The dipole moment μ_z of triplet AsF from density matrices under an energy cap

AsF has a bond of 1.76 Å, with z pointing from As to F. Ĥ is the Coulomb Hamiltonian of 12 electrons (30 more are frozen) in 8 orbitals: 8σ² 9σ² 4π⁴ 10σ² 5π² of Hartree–Fock (ROHF) in cc-pVTZ, and the virtual combination closest to the STO-3G space. Its rounded integrals define a finite-basis problem, not the continuum one. Energies are in mEh, with totals counted from E(ROHF) = −2333.717 Eh. The spin-averaged Fock levels are 8σ −1554 (91% on F), 9σ −780 (56% on As), 4π −639 (96% on F), 10σ −564 (58% on As), 5π −157 (96% on As) and 11σ 257 (78% on As). Percentages are uncertified weights of orbitals on atoms and, below, of vectors in excitations i → a of the ROHF determinant (only the largest are listed).

ψ is the lowest of 96 ³A₂ states (in C₂v), and A is the dipole moment μ_z, Σqz over all charges q, about the centre of nuclear charge (in D). Operators are projected on these states. Enclose ⟨A⟩ in ψ by semidefinite programs over the 352 elements of the spin-averaged one- and two-electron density matrices, given the electron number N, the spin S and an upper bound U on the energy. Only the mean of S² is imposed, which is weaker than working in the state of largest S_z. Bounds are rounded outwards. Widths are taken from the printed bounds; other table entries, intermediate steps and diagnostics use unrounded values.

The one-electron matrix of A has the rounded eigenvalues −8.13, −6.5 (×2), −5.14, −0.8, 2.19 (×2), 4.79, and the frozen electrons add 37.36. Filling the unrounded ones from either end with 7 up spins and 5 down spins gives A₋ = −12.5 ≤ A ≤ A₊ = 30.9. Shell by shell, ROHF gives 37.364 (frozen electrons) − 2×6.209 (8σ) − 2×2.482 (9σ) − 4×6.358 (4π) − 2×0.384 (10σ) + 2×2.043 (5π) ≈ −2.13. Every state has ⟨O†O⟩ ≥ 0 for O ~ aa (D), a†a† (Q) and a†a (G), and ⟨O†O + OO†⟩ ≥ 0 for aaa (T1) and a†aa (T2). For O ~ a†a that keep its spin and spatial symmetry, the eigenstate ψ also obeys 8 Brillouin equations ⟨[Ĥ, O]⟩ = 0 (B) and, being the lowest, stability, ⟨[O†, [Ĥ, O]]⟩ ≥ 0 (St). So ⟨A⟩ lies between the extremes of A over all density matrices that pass these tests and have ⟨Ĥ⟩ ≤ U; no gap is needed. With U = −21.65, from full CI, verified dual solutions give these intervals, whose widths are in units of 0.343, the distance from ROHF's −2.130 to the uncertified true −1.787:
conditions | largest block | seconds | energy ≥ | ⟨A⟩ | width
D and occupations ≤ 2 | 16 | 0.092 | −9793 | [−12.5, 30.9] | 130
DQ | 16 | 0.15 | −62 | [−3.6, 3.3] | 20
DQG | 24 | 0.37 | −23.9 | [−2.4, −1.1] | 3.8
DQG + B | 24 | 0.33 | −23.9 | [−1.94, −1.54] | 1.2
DQG + T1 + T2 | 160 | 6.8 | −21.84 | [−1.96, −1.61] | 1.0
DQG + T1 + T2 + B | 160 | 8.7 | −21.84 | [−1.84, −1.72] | 0.35

B removes 69% of the DQG width. It cannot raise the energy bound, since the relaxed set is closed under orbital rotations. T1 and T2 take the distance from that bound to U from 2.25 to 0.19, for which a square-root law predicts a width of 1.3×√(0.19/2.25) ≈ 0.38; it is 0.35. Keeping occupations between 0 and 2, DQG + B gives [−1.99, −1.48] without D, [−2.6, 0.8] without Q and [−2.2, 2.3] without G.

On states of this N and S, with the squares O†O sorted by O's spin, the DQG certificates read, with rounded multipliers, A + 2.4 ⪰ 0.135(U − Ĥ) + squares, whose mean in ψ includes 52% from singlet G, 22% from triplet G and 16% from singlet Q; and −1.1 − A ⪰ 0.137(U − Ĥ) + squares, whose mean in ψ includes 60% from singlet G, 16% from triplet G and 16% from singlet Q. DQG's extreme one-electron density matrices (uncertified) differ most in:
element | of A | at the minimum | in ψ | at the maximum
10σ–11σ | 3.44 | −0.053 | 0.014 | 0.082
4π–5π | 1.11 | 0.011 | 0.026 | 0.040
11σ | −0.21 | 0.030 | 0.029 | 0.040
9σ–10σ | 4.54 | 0.001 | 0.006 | 0.008
The minimum has |⟨[Ĥ, O]⟩| = 100 for the rotation of 10σ into 11σ, and a violated doublet T2 condition, led by a†(5π) a(10σ) a(11σ). The maximum has |⟨[Ĥ, O]⟩| = 99 for the rotation of 10σ into 11σ, and a violated doublet T2 condition, led by a†(5π) a(10σ) a(11σ).

Looser caps give these intervals, beside the extremes over genuine states under the same cap:
cap U | all ³A₂ states (uncertified) | DQG | DQG + B | DQG + B + St
none | – | [−12.5, 30.9] | [−8.5, 29.3] | [−5.4, 17.1]
0 (ROHF) | [−3.6, 0.1] | [−3.7, 0.3] | [−2.4, −0.9] | [−2.4, −0.9]
−20.9 (CISD) | [−2.13, −1.44] | [−2.5, −1.0] | [−1.97, −1.50] | [−1.97, −1.50]
−21.65 (full CI) | [−1.809, −1.764] | [−2.4, −1.1] | [−1.94, −1.54] | [−1.94, −1.54]

Under the ROHF and CISD caps, DQG + B gives a narrower interval than perfect knowledge of which density matrices belong to states would. With no cap, B and St leave 52% of DQG's interval, and B alone 87%. The ROHF value, −2.1302, is first excluded by DQG + B, and DQG + T1 + T2 + B proves that correlation in this space raises ⟨A⟩ by 0.29 to 0.42 D. ⟨A⟩ is negative, as DQG is the first to prove, so that the F end is the negative one.